The magnetization curve of the spin-½ XX two-leg ladder

Each cell n ∈ ℤ has spins aₙ and bₙ of length ½ (ħ = 1), and

H = H₀ − h Sᶻ_total, with H₀ = Σₙ [aˣₙaˣₙ₊₁ + aʸₙaʸₙ₊₁ + bˣₙbˣₙ₊₁ + bʸₙbʸₙ₊₁ + aˣₙbˣₙ + aʸₙbʸₙ].

Bound M, the ground state's Sᶻ per cell, for h ≥ 0.

Bounds on energies, M and h are rounded outwards (lower ones down, upper ones up). Widths come from the printed bounds.

Let e(h) be the ground-state energy per cell. At h = 1, the translates of

K = 0.5 (aˣ₁aˣ₂ + aʸ₁aʸ₂) + 0.5 (aˣ₂aˣ₃ + aʸ₂aʸ₃) + 0.5 (bˣ₁bˣ₂ + bʸ₁bʸ₂) + 0.5 (bˣ₂bˣ₃ + bʸ₂bʸ₃) + 0.22 (aˣ₁bˣ₁ + aʸ₁bʸ₁) + 0.56 (aˣ₂bˣ₂ + aʸ₂bʸ₂) + 0.22 (aˣ₃bˣ₃ + aʸ₃bʸ₃) − 0.22 aᶻ₁ − 0.56 aᶻ₂ − 0.22 aᶻ₃ − 0.22 bᶻ₁ − 0.56 bᶻ₂ − 0.22 bᶻ₃

add up to H. The lowest sectors of K begin at −1.005 for total Sᶻ = 0 (20 states), −1.17001 for 1 (15), −1.169 for 2 (6) and −1 for 3 (1). So e(1) ≥ −1.171.

Below, L ≤ e comes in the same way from clusters of up to eleven spins, with optimized weights. These are separate certificates, which are not printed, and L(1) = −1.148 improves on the bound from K. A matrix-product state with ⟨H₀⟩ ≤ ε and magnetization m (both rounded safely) gives e ≤ U = ε − hm, rounded up. Reversing all spins shows that M ≥ 0 for h > 0. A ground state at h is a trial state at h′, so (h′ − h)M ≤ U(h) − L(h′), and the best h′ on each side gives the last column. A cluster certificate proves M = 1 for h > 1.501.

h | ε | m | U | L | proved M
0 | −0.8714 | 0 | −0.8714 | −0.889 | within ±0.15
0.2 | −0.861 | 0.0968 | −0.8803 | −0.901 | 0 to 0.24
0.4 | −0.8287 | 0.2042 | −0.9103 | −0.928 | 0.05 to 0.35
0.6 | −0.7731 | 0.3153 | −0.9622 | −0.98 | 0.17 to 0.46
0.8 | −0.6918 | 0.4313 | −1.0368 | −1.053 | 0.28 to 0.56
1 | −0.5817 | 0.5535 | −1.1352 | −1.148 | 0.41 to 0.68
1.2 | −0.4375 | 0.6844 | −1.2587 | −1.27 | 0.55 to 0.80
1.4 | −0.2368 | 0.8382 | −1.4102 | −1.4182 | 0.70 to 0.95
1.6 | 0 | 1 | −1.6 | −1.6 | 1

The trial magnetization rises at every step of this grid until it saturates.

At h = 0.8, the rows 0.6 and 1 give (−0.98 + 1.0368)/0.2 ≤ M ≤ (−1.0368 + 1.148)/0.2. That interval depends on the cluster (a run of sites in the order a₁, b₁, a₂, …) as follows. The row a₁…b₃ beats the −1.171 of K on the same cluster, because K has simple weights in place of the optimal ones.

best of up to three clusters of each length, by the sum of both L | L(0.6) | L(1) | M(0.8) | width, as a part of saturation | time
a₁…b₂ | −1.119 | −1.25001 | 0 to 1 | 100% | 0.03 s
a₁…a₃ | −1.081 | −1.205 | 0 to 0.85 | 85% | 0.04 s
a₁…b₃ | −1.028 | −1.17 | 0.04 to 0.67 | 63% | 0.05 s
a₁…a₄ | −1.004 | −1.167 | 0.16 to 0.66 | 50% | 0.07 s
a₁…b₄ | −0.994 | −1.162 | 0.21 to 0.63 | 42% | 0.2 s
a₁…a₅ | −0.99 | −1.157 | 0.23 to 0.61 | 38% | 0.7 s
a₁…b₅ | −0.98 | −1.15 | 0.28 to 0.57 | 29% | 1 s
first table (up to 11 spins) | −0.98 | −1.148 | 0.28 to 0.56 | 28% | 4 s

The rounded table can't prove an exactly flat plateau, but it limits how wide one can be. A state of magnetization M has ⟨H₀⟩ ≥ L + hM for every row of the first table. To be a ground state it must lie at or below every trial energy, which is possible only between the fields listed here for chosen values of M.

M | ⟨H₀⟩ ≥ | lowest h | highest h
0 | −0.889 | 0 | (−0.861 + 0.889)/0.0968 ≤ 0.29
1/2 | −0.648 | (−0.648 + 0.7731)/(0.5 − 0.3153) ≥ 0.67 | (−0.4375 + 0.648)/(0.6844 − 0.5) ≤ 1.15